Ground-state bootstrap of three coupled Kerr oscillators with two-photon driving

Bosonic modes a, b and c have, with no cut-off on the number of quanta,
  H = a†²a² − 2a†a − 0.5(a†² + a²) + b†²b² − 2b†b − 0.5(b†² + b²) + c†²c² − 2c†c − 0.5(c†² + c²) + 2a†b†ab + 2a†c†ac.
Bound its lowest eigenvalue E₀ on both sides.

Bounds are rounded outwards (lower ones down, upper ones up). Widths and growth factors come from the printed numbers.

Means are taken in a ground state, averaged over c → −c, b → −b, a → −a, (b, c) → (c, b) and complex conjugation, so they are real. The equations of motion are
  [a, H] = 2a†a² + 2b†ab + 2c†ac − a† − 2a
  [b, H] = 2a†ab + 2b†b² − b† − 2b
  [c, H] = 2a†ac + 2c†c² − c† − 2c
Stationarity, ⟨[O, H]⟩ = 0, gives
  O = a²: 4⟨a†a³⟩ + 4⟨b†a²b⟩ + 4⟨c†a²c⟩ − 2⟨a²⟩ − 2⟨a†a⟩ − 1 = 0
  O = b²: 4⟨a†ab²⟩ + 4⟨b†b³⟩ − 2⟨b²⟩ − 2⟨b†b⟩ − 1 = 0
  O = c²: 4⟨a†ac²⟩ + 4⟨c†c³⟩ − 2⟨c²⟩ − 2⟨c†c⟩ − 1 = 0
No operator lowers the ground energy, so ⟨O†[H, O]⟩ ≥ 0:
  O = a: −2⟨a†²a²⟩ − 2⟨a†b†ab⟩ − 2⟨a†c†ac⟩ + ⟨a²⟩ + 2⟨a†a⟩ ≥ 0
  O = a†: 2⟨a†²a²⟩ + 2⟨a†b†ab⟩ + 2⟨a†c†ac⟩ − ⟨a²⟩ + 2⟨a†a⟩ + 2⟨b†b⟩ + 2⟨c†c⟩ − 2 ≥ 0
  O = b: −2⟨a†b†ab⟩ − 2⟨b†²b²⟩ + ⟨b²⟩ + 2⟨b†b⟩ ≥ 0
  O = b†: 2⟨a†b†ab⟩ + 2⟨b†²b²⟩ + 2⟨a†a⟩ − ⟨b²⟩ + 2⟨b†b⟩ − 2 ≥ 0
  O = a†a: 2⟨a²⟩ ≥ 0
  O = a†b: 2⟨a†b†c†abc⟩ − ⟨b†a²b⟩ + ⟨a†ab²⟩ + 2⟨b†c†bc⟩ + ⟨b²⟩ ≥ 0

For a short certificate, H equals −7.1 + 0.88(a†b†)(ab) + 0.88(a†c†)(ac) + Σ v†Gv, where the positive pivots of G's Gaussian elimination show that it is a sum of squares:
  v = (c², b², c†c, b†b, a†a, 1), G = [0.35, 0, 0, 0, 0, −0.5; 0, 0.35, 0, 0, 0, −0.5; 0, 0, 0.65, 0, 0.56, −1.325; 0, 0, 0, 0.65, 0.56, −1.325; 0, 0, 0.56, 0.56, 1, −2.29; −0.5, −0.5, −1.325, −1.325, −2.29, 6.92], pivots ≈ 0.35, 0.35, 0.65, 0.65, 0.035, 0.088
    v†Gv = a†²a² + 1.12a†b†ab + 1.12a†c†ac + b†²b² + c†²c² − 3.58a†a − 0.5(b†² + b²) − 2b†b − 0.5(c†² + c²) − 2c†c + 6.92
  v = (a, a†), G = [1.4, −0.5; −0.5, 0.18], pivots ≈ 1.4, 0.0014
    v†Gv = −0.5(a†² + a²) + 1.58a†a + 0.18
So E₀ ≥ −7.1.

By themselves, squares O†O with O above degree 2 add nothing, since their leading terms can't cancel. They count in the rows that impose both ⟨O†O⟩ ≥ 0 and ⟨O†[H, O]⟩ ≥ 0. The table has the least and greatest ⟨H⟩ that the constraints allow, for all O up to a degree, from exactly checked semidefinite duals. The width between them is relative to 0.889, the best upper bound's gain over the best coherent state, whose energy is about −4.5.

constraints | free moments | lower | upper | width | seconds
squares only | 19 | −5.942 | none | — | 0.08
both, degree 2 | 28 | −5.865 | −1.694 | 4.7 | 0.1
both, degree 3 | 83 | −5.734 | −3.451 | 2.6 | 1
both, degree 4 | 196 | −5.3892542 | −5.350 | 0.044 | 11

A trial state with 18 oscillator states a mode gives E₀ ≤ −5.3892504. With constraints left out at degree 3, each bound's distance from the opposite end of the best interval, [−5.3892542, −5.3892504], grows by the factor in brackets:

restriction | lower | upper
O above degree 2 only annihilates | −5.755 (×1.1) | −1.981 (×1.8)
O above degree 2 has at most one creation operator | −5.745 (×1.0) | −2.550 (×1.5)
no O above degree 2 mixes modes | −5.858 (×1.4) | −2.022 (×1.7)
⟨O†[H, O]⟩ ≥ 0 only to degree 2, stationarity kept | −5.734 (×1.0) | −2.673 (×1.4)
⟨O†O⟩ only to degree 2 | −5.810 (×1.2) | −3.011 (×1.2)

With ⟨H⟩ at most the trial state's energy, the constraints bound other means, beside uncertified values.

mean of | certified at degree 3 | an optimum with squares only
a†a | [0.005, 0.26] | 0.0087
b†b | [1.32, 2.03] | 1.78
a†²a² | [0.005, 0.30] | 0.0085
a†² + a² | [0.14, 0.50] | 0.18
a†b†ab | [0.010, 0.059] | 0.013

The best coherent state, rounded to a = 0, b = 1.2 and c = −1.2, gives E₀ ≤ −4.492. On the Fock states |0, 1, 1⟩, |0, 1, 3⟩, |0, 3, 1⟩, |0, 3, 3⟩, |2, 1, 1⟩,
  H = [−4, −0.5√6, −0.5√6, 0, −0.5√2; −0.5√6, −2, 0, −0.5√6, 0; −0.5√6, 0, −2, −0.5√6, 0; 0, −0.5√6, −0.5√6, 0, 0; −0.5√2, 0, 0, 0, 2],
and the vector (1, 0.47, 0.47, 0.22, 0.1) gives E₀ ≤ −5.20.